Testing the textbook uncertainty estimate for a three-term power-law potential in two dimensions

(a) A particle in two dimensions has H = −∇² + V with V = r⁴ − 16/r + 1/r² (ħ²/2m = 1). E₀ is its lowest energy. The kinetic energy here is at least 1/⟨r²⟩. Let C be the minimum over s > 0 of F = 1/s² + V(s). Prove or refute the claim E₀ ≥ C.
(b) As in (a), with V = 4r⁴ − 16/r + 1/r².

Bounds, including those on C, are rounded outwards (lower ones down, upper ones up). Gaps and percentages come from the rounded numbers as printed.

(a) The ground state has no node, so work among radial states. Here ∇²ψ = ψ″ + ψ′/r, with weight r.

Jensen's inequality would settle it if V were convex in r², but −16/r is concave in it. Here F = s⁴ − 16/s + 2/s², and
  s²(F + 32) = s⁶ + 32s² − 16s + 2 = 32(s − 1/4)² + s⁶ ≥ 0
while F(1/4) = 1/256 − 64 + 32 = −8191/256 < −31.9960. So C is at most that, and at least −32.

For real W(r), integrating ‖ψ′ + Wψ‖² by parts gives H = A†A + U, with A = d/dr + W and U = V + div W − W², where div W = W′ + W/r (it is enough to treat ψ that vanish near r = 0). As A†A ≥ 0, E₀ ≥ inf U, and a number lies under U if the difference can be written with no negative term. With W = b + a/r, U = r⁴ − b² + (−2ab + b − 16)/r + (1 − a²)/r², and inf U is largest near a = −1.00 and b = 5.34. For W = 16/3 − 1/r,
  div W = 16/(3r) and W² = 256/9 − 32/(3r) + 1/r²
  U = r⁴ − 256/9
  U + 256/9 = r⁴ ≥ 0
so E₀ ≥ −256/9 > −28.4445. That exceeds C, so the claim is true here.

Upper bound. The mean energy of any trial state is at least E₀. Take ψ = (1 − 5r/16)φ with φ = r e^(−5r), so that ψ′/φ = 25r/16 − 45/8 + 1/r. Averaging over the normalized φ², ⟨rⁿ⁺¹⟩/⟨rⁿ⟩ = (n + 4)/10, so ⟨1/r²⟩ = 50/3, ⟨1/r⟩ = 10/3, ⟨r⟩ = 2/5, ⟨r²⟩ = 1/5, ⟨r⁴⟩ = 21/250, ⟨r⁵⟩ = 42/625 and ⟨r⁶⟩ = 189/3125. Then
  norm = ⟨25r²/256 − 5r/8 + 1⟩ = 5/256 − 1/4 + 1 = 197/256
  kinetic = ⟨625r²/256 − 1125r/64 + 2225/64 − 45/(4r) + 1/r²⟩ = 125/256 − 225/32 + 2225/64 − 75/2 + 50/3 = 5675/768
  potential = ⟨25r⁶/256 − 5r⁵/8 + r⁴ − 25r/16 + 2585/256 − 133/(8r) + 1/r²⟩ = 189/32000 − 21/500 + 21/250 − 5/8 + 2585/256 − 665/12 + 50/3 = −467671/16000
and E₀ ≤ (5675/768 − 467671/16000)/(197/256) < −28.3810.

So −28.4445 ≤ E₀ ≤ −28.3810, a gap of 0.18% of the zero-point energy (35.6). Numerically (uncertified) E₀ ≈ −28.38127. On the same scale the lower bound misses it by 0.18%, and the upper by 0.00076%. C ≈ −31.99610 lies below the numerical E₀ by 10% of that scale.

(b) Jensen's inequality would settle it if V were convex in r², but −16/r is concave in it. Here F = 4s⁴ − 16/s + 2/s², and
  s²(F + 32) = 4s⁶ + 32s² − 16s + 2 = 32(s − 1/4)² + 4s⁶ ≥ 0
while F(1/4) = 1/64 − 64 + 32 = −2047/64 < −31.984. So C is at most that, and at least −32.

With W = b + a/r, U = 4r⁴ − b² + (−2ab + b − 16)/r + (1 − a²)/r², and inf U is largest near a = −1.00 and b = 5.34. For W = 16/3 − 1/r,
  div W = 16/(3r) and W² = 256/9 − 32/(3r) + 1/r²
  U = 4r⁴ − 256/9
  U + 256/9 = 4r⁴ ≥ 0
so E₀ ≥ −256/9 > −28.445. That exceeds C, so the claim is true here.

Upper bound. The state ψ = r e^(−ar) has ⟨rⁿ⁺¹⟩/⟨rⁿ⟩ = (n + 4)/(2a), and kinetic energy a²/3. So ⟨H⟩ = a²/3 + 210/a⁴ − 32a/3 + 2a²/3, which has a minimum near a = 5.42, and a = 11/2 gives E₀ ≤ 121/12 + 3360/14641 − 176/3 + 121/6 < −28.187.

So −28.445 ≤ E₀ ≤ −28.187, a gap of 0.72% of the zero-point energy (35.8). Numerically (uncertified) E₀ ≈ −28.2067. On the same scale the lower bound misses it by 0.67%, and the upper by 0.055%. C ≈ −31.9844 lies below the numerical E₀ by 11% of that scale.